Kerr modes with frequency doubling on a triangle

The a are boson annihilation operators, with no limit on the numbers n = a†a. Enclose the lowest eigenvalue E₀ of
  (a) H = −8a₁†a₁ − 8a₂†a₂ − 4a₃†a₃ + a₁†²a₁² + a₂†²a₂² + 2a₃†²a₃² − (6a₁ + 6a₂ + 12a₃ + a₂†²a₁ + a₃†²a₁ + a₃†²a₂ + h.c.)
  (b) H = a₁†a₁ + a₂†a₂ + a₃†a₃ + 2a₁†²a₁² + 2a₂†²a₂² + 2a₃†²a₃² − (6a₁ + 6a₂ + 6a₃ + 2a₂†²a₁ + 2a₃†²a₁ + 2a₃†²a₂ + h.c.)
  (c) H = 4a₁†a₁ + 4a₂†a₂ + 4a₃†a₃ + a₁†²a₁² + a₂†²a₂² + a₃†²a₃² − (3a₁ + 3a₂ + 3a₃ + a₂†²a₁ + a₃†²a₁ + a₃†²a₂ + h.c.)
  (d) H = a₁†a₁ + a₂†a₂ + a₃†a₃ + a₁†²a₁² + a₂†²a₂² + a₃†²a₃² − (6a₁ + 6a₂ + 6a₃ + a₂†²a₁ + a₃†²a₁ + a₃†²a₂ + h.c.)

Bounds are rounded outwards (lower ones down, upper ones up). Percentages come from the rounded numbers as printed.

(a) With |A|² = A†A, put each term that changes the n's into a square:
  (1/3)|3a₁ − a₂²|² = 3a₁†a₁ + (1/3)a₂†²a₂² − (a₂†²a₁ + h.c.)
  (1/2)|2a₁ − a₃²|² = 2a₁†a₁ + (1/2)a₃†²a₃² − (a₃†²a₁ + h.c.)
  (1/6)|3a₂ − 2a₃²|² = (3/2)a₂†a₂ + (2/3)a₃†²a₃² − (a₃†²a₂ + h.c.)
  2|−3 + a₁|² = 18 + 2a₁†a₁ − (6a₁ + h.c.)
  2|−3 + a₂|² = 18 + 2a₂†a₂ − (6a₂ + h.c.)
  (6/5)|−5 + 2a₃|² = 30 + (24/5)a₃†a₃ − (12a₃ + h.c.)
Since a†²a² = n(n − 1), what is left is −66 and a function of each whole number n:
  n₁(n₁ − 1) − 15n₁ ≥ −64, at n₁ = 8
  (2/3)n₂(n₂ − 1) − (23/2)n₂ ≥ −111/2, at n₂ = 9
  (5/6)n₃(n₃ − 1) − (44/5)n₃ ≥ −139/5, at n₃ = 6
The squares are nonnegative, so adding all this gives E₀ ≥ −2133/10 = −213.3.

For an upper bound, take coherent states with α = (2.8, 3, 2.2), which replace each a and a† by its α. Then ⟨H⟩ = −8·7.84 − 8·9 − 4·4.84 + 61.4656 + 81 + 2·23.4256 − 12·2.8 − 12·3 − 24·2.2 − 2·25.2 − 2·13.552 − 2·14.52 = −193.7072.

Hence −213.3 ≤ E₀ ≤ −193.7072, a gap of 10% of the trial energy's depth below the vacuum (at 0).

(b) Take
  |2a₁ − a₂²|² = 4a₁†a₁ + a₂†²a₂² − (2a₂†²a₁ + h.c.)
  (2/3)|3a₁ − a₃²|² = 6a₁†a₁ + (2/3)a₃†²a₃² − (2a₃†²a₁ + h.c.)
  |2a₂ − a₃²|² = 4a₂†a₂ + a₃†²a₃² − (2a₃†²a₂ + h.c.)
  3|−2 + a₁|² = 12 + 3a₁†a₁ − (6a₁ + h.c.)
  3|−2 + a₂|² = 12 + 3a₂†a₂ − (6a₂ + h.c.)
  3|−2 + a₃|² = 12 + 3a₃†a₃ − (6a₃ + h.c.)
What is left is −36 and
  2n₁(n₁ − 1) − 12n₁ ≥ −24, at n₁ = 3
  n₂(n₂ − 1) − 6n₂ ≥ −12, at n₂ = 3
  (1/3)n₃(n₃ − 1) − 2n₃ ≥ −4, at n₃ = 3
So E₀ ≥ −76.

For an upper bound, take coherent states with α = (1.6, 1.8, 2). Then ⟨H⟩ = 2.56 + 3.24 + 4 + 2·6.5536 + 2·10.4976 + 2·16 − 12·1.6 − 12·1.8 − 12·2 − 4·5.184 − 4·6.4 − 4·7.2 = −64.0336.

Hence −76 ≤ E₀ ≤ −64.0336, a gap of 19% of the trial energy's depth below the vacuum (at 0).

(c) Take
  (1/20)|5a₁ − 4a₂²|² = (5/4)a₁†a₁ + (4/5)a₂†²a₂² − (a₂†²a₁ + h.c.)
  (1/2)|2a₁ − a₃²|² = 2a₁†a₁ + (1/2)a₃†²a₃² − (a₃†²a₁ + h.c.)
  (1/2)|2a₂ − a₃²|² = 2a₂†a₂ + (1/2)a₃†²a₃² − (a₃†²a₂ + h.c.)
  (3/20)|−5 + 4a₁|² = 15/4 + (12/5)a₁†a₁ − (3a₁ + h.c.)
  (3/20)|−5 + 4a₂|² = 15/4 + (12/5)a₂†a₂ − (3a₂ + h.c.)
  (1/4)|−3 + 4a₃|² = 9/4 + 4a₃†a₃ − (3a₃ + h.c.)
What is left is −39/4 and
  n₁(n₁ − 1) − (33/20)n₁ ≥ −33/20, at n₁ = 1
  (1/5)n₂(n₂ − 1) − (2/5)n₂ ≥ −2/5, at n₂ = 1
  nothing on site 3
So E₀ ≥ −59/5 = −11.8.

For an upper bound, take coherent states with α = (1, 1, 1.2). Then ⟨H⟩ = 4 + 4 + 4·1.44 + 1 + 1 + 2.0736 − 6 − 6 − 6·1.2 − 2 − 2·1.44 − 2·1.44 = −9.1264.

Hence −11.8 ≤ E₀ ≤ −9.1264, a gap of 29% of the trial energy's depth below the vacuum (at 0). Numerically (uncertified) E₀ ≈ −9.3762, so the lower bound has 91% of the slack.

(d) Take
  (1/2)|2a₁ − a₂²|² = 2a₁†a₁ + (1/2)a₂†²a₂² − (a₂†²a₁ + h.c.)
  (1/3)|3a₁ − a₃²|² = 3a₁†a₁ + (1/3)a₃†²a₃² − (a₃†²a₁ + h.c.)
  (1/2)|2a₂ − a₃²|² = 2a₂†a₂ + (1/2)a₃†²a₃² − (a₃†²a₂ + h.c.)
  3|−2 + a₁|² = 12 + 3a₁†a₁ − (6a₁ + h.c.)
  3|−2 + a₂|² = 12 + 3a₂†a₂ − (6a₂ + h.c.)
  (2/7)|−7 + 3a₃|² = 14 + (18/7)a₃†a₃ − (6a₃ + h.c.)
What is left is −38 and
  n₁(n₁ − 1) − 7n₁ ≥ −16, at n₁ = 4
  (1/2)n₂(n₂ − 1) − 4n₂ ≥ −10, at n₂ = 4
  (1/6)n₃(n₃ − 1) − (11/7)n₃ ≥ −95/21, at n₃ = 5
So E₀ ≥ −1439/21 ≥ −68.5239.

For an upper bound, take coherent states with α = (1.8, 2, 2.2). Then ⟨H⟩ = 3.24 + 4 + 4.84 + 10.4976 + 16 + 23.4256 − 12·1.8 − 12·2 − 12·2.2 − 2·7.2 − 2·8.712 − 2·9.68 = −61.1808.

Hence −68.5239 ≤ E₀ ≤ −61.1808, a gap of 12% of the trial energy's depth below the vacuum (at 0).